Order of two Bloch levels at k = (0, 1, 0) in a base-centred monoclinic lattice with space group Cm

A particle in the infinite continuum has H = −∇² + V, with

V = 0.6 C₁ + 0.3 C₂ + 0.2 C₃
C₁ = sin x cos y
C₂ = cos z
C₃ = sin 2x

The coordinates are the phases bᵢ·r of the conventional cell's reciprocal basis, so ∇² = ∂x² + 0.5∂x∂z + 0.75∂y² + 2∂z², with energies in units of ħ²b₁²/2m. Reciprocal vectors G = (h, j, l) have integer entries with h + j even, and |G|² = h² + 0.5hl + 0.75j² + 2l².

At Bloch vector k = (0, 1, 0), sector A is even under (x, y, z) → (x, −y, z). Sector B is odd under (x, −y, z). Bound their lowest levels, E_A and E_B, and Δ = E_B − E_A.

Bounds and percentage ranges are rounded outwards (lower limits down, upper ones up). Percentages, and bounds on Δ for this V, come from the printed numbers.

Term by term V ≥ −(0.6×1 + 0.3×1 + 0.2×1) = −1.1, and subdividing the cell proves V ≥ v = −0.998.

Sector A has symmetrized waves of kinetic energy 0.75, 1, 1, …, of which ten are needed.

function | kinetic energy t | mean square
f₁ = cos y | 0.75 | 1/2
f₂ = cos x | 1 | 1/2
f₃ = sin x | 1 | 1/2
f₄ = sin(x − z) | 2.5 | 1/2
f₅ = cos y cos z | 2.75 | 1/4
f₆ = sin(x + z) | 3.5 | 1/2
f₇ = sin x cos 2y | 4 | 1/4
f₈ = cos 2x cos y | 4.75 | 1/4
f₉ = sin 2x cos y | 4.75 | 1/4
f₁₀ = cos 3x | 9 | 1/2

C₁f₁ = (1/2) f₃ + (1/2) f₇
C₂f₁ = f₅
C₃f₁ = f₉
Vf₁ = 0.3 f₃ + 0.3 f₅ + 0.3 f₇ + 0.2 f₉
C₁f₃ = (1/2) f₁ − (1/2) f₈
C₂f₃ = (1/2) f₄ + (1/2) f₆
C₃f₃ = (1/2) f₂ − (1/2) f₁₀
Vf₃ = 0.3 f₁ + 0.1 f₂ + 0.15 f₄ + 0.15 f₆ − 0.3 f₈ − 0.1 f₁₀

So f₁ has energy θ = 0.75, and squared couplings (after normalization) w₃ = 0.3² = 0.09, w₅ = 0.3²/2 = 0.045, w₇ = 0.3²/2 = 0.045 and w₉ = 0.2²/2 = 0.02. Orthogonal to f₁ and f₃, H ≥ t + v ≥ 1 − 0.998 = 0.002. So E = −0.01 is a lower bound if the Schur complement of H − E on f₁ and f₃ is nonnegative. Each other function lowers that by at most the product of its couplings over t + v − E, which leaves 1/2 × [[a, b], [b, c]], with
a = 0.76 − 0.045/1.762 − 0.045/3.012 − 0.02/3.762 ≥ 0.7142
c = 1.01 − 0.01/0.012 − 0.0225/1.512 − 0.0225/2.512 − 0.045/3.762 − 0.01/8.012 ≥ 0.1396
b = 0.3
As a > 0 and ac ≥ b², E_A ≥ −0.01. From above, f₁ + u f₃ has energy (0.75 + 0.6 u + u²)/(1 + u²), and u = −0.67 gives E_A ≤ 0.551.

Sector B starts at t = 0.75, 2.75, 2.75, …, of which nine are needed.

function | t | mean square
g₁ = sin y | 0.75 | 1/2
g₂ = sin y cos z | 2.75 | 1/4
g₃ = sin x sin 2y | 4 | 1/4
g₄ = sin 2x sin y | 4.75 | 1/4
g₅ = sin(x − z) sin 2y | 5.5 | 1/4
g₆ = sin(2x − z) sin y | 5.75 | 1/4
g₇ = sin(x + z) sin 2y | 6.5 | 1/4
g₈ = sin(2x + z) sin y | 7.75 | 1/4
g₉ = sin y cos 2z | 8.75 | 1/4

C₁g₁ = (1/2) g₃
C₂g₁ = g₂
C₃g₁ = g₄
Vg₁ = 0.3 g₂ + 0.3 g₃ + 0.2 g₄
C₁g₂ = (1/4) g₅ + (1/4) g₇
C₂g₂ = (1/2) g₁ + (1/2) g₉
C₃g₂ = (1/2) g₆ + (1/2) g₈
Vg₂ = 0.15 g₁ + 0.15 g₅ + 0.1 g₆ + 0.15 g₇ + 0.1 g₈ + 0.15 g₉

Here θ = 0.75, and w₂ = 0.3²/2 = 0.045, w₃ = 0.3²/2 = 0.045 and w₄ = 0.2²/2 = 0.02. Keeping g₁ and g₂, with E = 0.7017 below 2.75 − 0.998:
a = 0.0483 − 0.045/2.3003 − 0.02/3.0503 ≥ 0.02218
c = 1.02415 − 0.01125/3.8003 − 0.005/4.0503 − 0.01125/4.8003 − 0.005/6.0503 − 0.01125/7.0503 ≥ 1.01518
b = 0.15
As a > 0 and ac ≥ b², E_B ≥ 0.7017. From above, g₁ + u g₂ has energy (0.75 + 0.3 u + 1.375 u²)/(1 + 0.5 u²), and u = −0.15 gives E_B ≤ 0.7278.

So far 0.1507 ≤ Δ ≤ 0.7378, which already puts A lower. Now let P project on a sector's n functions of least kinetic energy, listed above or not. Ritz's upper bound ignores the rest. Schur's lower bound keeps the couplings to them, but lowers V to −0.998 among them. Aronszajn's lowers W = V + 0.998 ≥ 0 to WP(PWP)⁻¹PW, and also bounds the second level, which Temple's inequality needs.

sector | n | Ritz (upper) | Schur | Aronszajn | Temple | (upper − best lower)/splitting | time
A | 1 | 0.75 | −0.11 | −0.03 | no bound | 378% | 4 ms
A | 3 | 0.544 | 0.485 | 0.489 | 0.240 | 27% | 4 ms
A | 7 | 0.525 | 0.495 | 0.497 | 0.333 | 14% | 5 ms
A | 17 | 0.50329 | 0.50252 | 0.50254 | 0.49103 | 0.36% | 6 ms
A | 38 | 0.502629 | 0.502611 | 0.502611 | 0.502201 | 0.0087% | 12 ms
A | 85 | 0.50261260 | 0.50261255 | 0.50261255 | 0.50261058 | 2.4×10⁻⁵% | 17 ms
B | 1 | 0.750 | 0.682 | 0.686 | 0.640 | 31% | 4 ms
B | 3 | 0.728 | 0.701 | 0.702 | 0.694 | 13% | 5 ms
B | 7 | 0.70926 | 0.70876 | 0.70877 | 0.70806 | 0.24% | 5 ms
B | 16 | 0.708903 | 0.708842 | 0.708842 | 0.708656 | 0.030% | 5 ms
B | 36 | 0.70884970 | 0.70884871 | 0.70884871 | 0.70884246 | 0.00048% | 8 ms

Hence 0.20623611 ≤ Δ ≤ 0.20623715, and A is lower. Among all the levels at this k (uncertified), E_A is band 1 and E_B is band 2.

First-order perturbation theory gives Δ = 0, missing the splitting. Second order gives 0.75 − 0.09/0.25 − 0.045/2 − 0.045/3.25 − 0.02/4 ≈ 0.348654 for A, which is provably too low, by about 75% of |Δ|. For B it gives 0.75 − 0.045/2 − 0.045/3.25 − 0.02/4 ≈ 0.708654, which is provably too low, by 0.094% to 0.095% of |Δ|.

With λV in place of V, the two unrounded second-order sums predict Δ ≈ 0.36 λ².

λ | predicted | certified Δ
−1 | 0.360 | [0.206, 0.207]
0.25 | 0.0225 | [0.0209, 0.0210]
0.5 | 0.0900 | [0.0716, 0.0717]
1 | 0.360 | [0.206, 0.207]
2 | 1.44 | [0.502, 0.503]
4 | 5.76 | [1.07, 1.08]